Sturmian bounds for H₁₀⁹⁺ as a piece of the honeycomb lattice

Nuclei 1–10, each of charge 1, are fixed in the xy plane at (0,2), (0,4), (1,3), (3,1), (3,3), (3,5), (4,0), (4,2), (4,4) and (4,6), with x in units of 0.25 and y in units of 0.25√3. An electron in ℝ³, at distances r₁, …, r₁₀ from them, has H = −½Δ − 1/r₁ − … − 1/r₁₀ in atomic units. We enclose its ground energy E.

Bounds are rounded outwards (lower ones down, upper ones up), and the ratios Mv/v up for E's lower bound and down for its upper one. Gaps and percentages of −E come from the printed bounds.

The point group C₂v makes the sites within {1,2}, {4,6}, {7,10} and {8,9} equivalent. The table gives the distances Rᵢⱼ, the potential of the other charges Zⱼ, and ⟨H⟩ (rounded up) in each nucleus's own 1s orbital. Distances, overlaps and matrices are shown rounded, but used unrounded.
site | to 1,2 | to 3 | to 4,6 | to 5 | to 7,10 | to 8,9 | Σ Zⱼ/Rᵢⱼ | 1s energy
1 | 0.866 | 0.5 | 0.866, 1.5 | 0.866 | 1.32, 2 | 1, 1.32 | 9.14 | −6.76
3 | 0.5 (×2) | – | 1 (×2) | 0.5 | 1.5 (×2) | 0.866 (×2) | 11.6 | −7.36
4 | 0.866, 1.5 | 1 | 1.73 | 0.866 | 0.5, 2.18 | 0.5, 1.32 | 9.77 | −6.75
5 | 0.866 (×2) | 0.5 | 0.866 (×2) | – | 1.32 (×2) | 0.5 (×2) | 12.1 | −7.54
7 | 1.32, 2 | 1.5 | 0.5, 2.18 | 1.32 | 2.60 | 0.866, 1.73 | 7.25 | −5.83
8 | 1, 1.32 | 0.866 | 0.5, 1.32 | 0.5 | 0.866, 1.73 | 0.866 | 10.6 | −7.13
Site 5 gives E ≤ −7.54, and merging all 10 units of charge gives E ≥ −50.

In the inner product of −½Δ + k²/2, k/rᵢ = Σₙ Pᵢₙ/n, where Pᵢₙ projects on the n² Sturmians of shell n about site i (hydrogen orbitals, all with exponent k). So H ≥ −k²/2 exactly when K = Σ ZᵢPᵢₙ/n is at most k (Birman–Schwinger). Past shell N, replacing 1/n by 1/(N+1) raises K and gives a lower bound on E, while replacing it by 0 gives an upper bound. As Σₙ Pᵢₙ = 1, either leaves a finite matrix.

For N = 1, K ≤ 5 + ½Σ ZᵢPᵢ₁, and that sum's nonzero eigenvalues are those of Mᵢⱼ = S(Rᵢⱼ)Zⱼ, with the overlap S(R) = (1+kR)e^(−kR). For a positive v, the top one lies between the least and greatest (Mv)ᵢ/vᵢ (Collatz–Wielandt). At k = 5.9, S(0.5) = 0.207, S(0.866) = 0.037, S(1) = 0.019, S(1.32) = 0.0036, S(1.5) = 0.0014 and the rest are under 0.0005. Here are M, with its columns summed over equivalent sites, and a v:
M | 1,2 | 3 | 4,6 | 5 | 7,10 | 8,9 | v | Mv/v
1 | 1.037 | 0.207 | 0.038 | 0.037 | 0.004 | 0.022 | 1 | 1.346
3 | 0.413 | 1 | 0.038 | 0.207 | 0.003 | 0.074 | 1 | 1.735
4 | 0.038 | 0.019 | 1.000 | 0.037 | 0.207 | 0.210 | 1 | 1.512
5 | 0.074 | 0.207 | 0.074 | 1 | 0.007 | 0.413 | 1 | 1.775
7 | 0.004 | 0.001 | 0.207 | 0.004 | 1.000 | 0.037 | 1 | 1.253
8 | 0.022 | 0.037 | 0.210 | 0.207 | 0.037 | 1.037 | 1 | 1.551
So K ≤ 5 + 1.775/2 ≤ 5.9, and E ≥ −17.405.
For the upper bound, K ≥ Σ ZᵢPᵢ₁. At k = 3.05, S(0.5) = 0.549, S(0.866) = 0.259, S(1) = 0.192, S(1.32) = 0.089, S(1.5) = 0.057, S(1.73) = 0.032, S(2) = 0.016, S(2.18) = 0.0099 and S(2.60) = 0.0032. Here are M, with its columns summed over equivalent sites, and a v:
M | 1,2 | 3 | 4,6 | 5 | 7,10 | 8,9 | v | Mv/v
1 | 1.259 | 0.549 | 0.317 | 0.259 | 0.105 | 0.281 | 7 | 3.190
3 | 1.099 | 1 | 0.384 | 0.549 | 0.115 | 0.519 | 10 | 3.155
4 | 0.317 | 0.192 | 1.032 | 0.259 | 0.559 | 0.639 | 7 | 3.171
5 | 0.519 | 0.549 | 0.519 | 1 | 0.178 | 1.099 | 11 | 3.124
7 | 0.105 | 0.057 | 0.559 | 0.089 | 1.003 | 0.291 | 4 | 3.210
8 | 0.281 | 0.259 | 0.639 | 0.549 | 0.291 | 1.259 | 9 | 3.064
So K reaches 3.064 ≥ 3.05, and E ≤ −4.65125.

More shells, with k tuned, give these bounds in interval arithmetic. Only functions invariant under C₂v are needed, as the ground state is positive.
N | functions | tail 10/(N+1) | lower | upper | gap/(−E) | time
1 | 6 | 5 | −16.8 | −4.7 | 112% | 30 ms
2 | 22 | 10/3 | −12.1 | −7.5 | 42% | 20 ms
3 | 54 | 5/2 | −11.2 | −9.4 | 17% | 20 ms
4 | 106 | 2 | −10.93 | −10.29 | 5.9% | 30 ms
6 | 292 | 10/7 | −10.851 | −10.771 | 0.74% | 70 ms
8 | 620 | 10/9 | −10.841 | −10.818 | 0.21% | 0.3 s
12 | 1862 | 10/13 | −10.8364 | −10.8306 | 0.054% | 3.2 s
From N = 8 to 12 the gap falls like N^−3.4. The upper bound passes site 5's −7.54 by N = 3. An uncertified Ritz calculation in 430 Gaussians gives −10.8337.

A cut only misprices the weight beyond it. Here, uncertified, are the N = 12 trial state's weights ⟨Pᵢₙ⟩ in percent, the Gaussians' ⟨1/rᵢ⟩ = −∂E/∂Zᵢ, and the same derivative of the N = 2 lower bound.
site | n=1 | 2 | 3 | 4 | 5 | 6 | n>6 | ⟨1/rᵢ⟩ | at N=2
1 | 11.5 | 33.3 | 36.3 | 14.3 | 2.7 | 0.9 | 1.0 | 1.31 | 1.62
3 | 36.8 | 42.7 | 17.3 | 1.9 | 0.8 | 0.2 | 0.3 | 1.90 | 2.27
4 | 9.0 | 25.1 | 34.9 | 21.7 | 6.3 | 1.6 | 1.4 | 1.18 | 1.54
5 | 48.8 | 40.5 | 9.3 | 0.7 | 0.4 | 0.1 | 0.2 | 2.12 | 2.48
7 | 1.1 | 6.7 | 19.8 | 30.6 | 24.9 | 10.4 | 6.5 | 0.769 | 1.25
8 | 21.5 | 39.1 | 29.1 | 8.1 | 1.2 | 0.4 | 0.6 | 1.56 | 1.87
So ⟨−½Δ⟩ ≈ −10.83 + 2×1.31 + 1.90 + 2×1.18 + 2.12 + 2×0.769 + 2×1.56 ≈ 2.8. Cutting only some sites from 8 shells to 2 drops the lower bound from −10.85 to −11.42 for {7,10} (5.3% of −E), −11.05 for {4,6} (1.8%), −10.98 for {1,2} (1.2%), −10.91 for {8,9} (0.55%), −10.86 for {3} (0.092%) and −10.85 for {5} (the same to these digits).

Multiplying every length by t, at N = 8, with the nuclear repulsion U ≥ 48.60/t:
t | E | gap/(−E) | E + U at least
0.25 | [−26.193, −26.179] | 0.053% | 168
0.5 | [−17.529, −17.513] | 0.091% | 79.6
0.75 | [−13.341, −13.321] | 0.15% | 51.4
1 | [−10.841, −10.818] | 0.21% | 37.7
1.25 | [−9.169, −9.142] | 0.30% | 29.7
1.5 | [−7.968, −7.934] | 0.43% | 24.4
2 | [−6.349, −6.299] | 0.79% | 17.9
E rises with t (Lieb–Simon), so each row's lower bound holds out to the next, starting from −50 at t = 0. That keeps E + U above hydrogen's −0.5 for all t ≤ 2.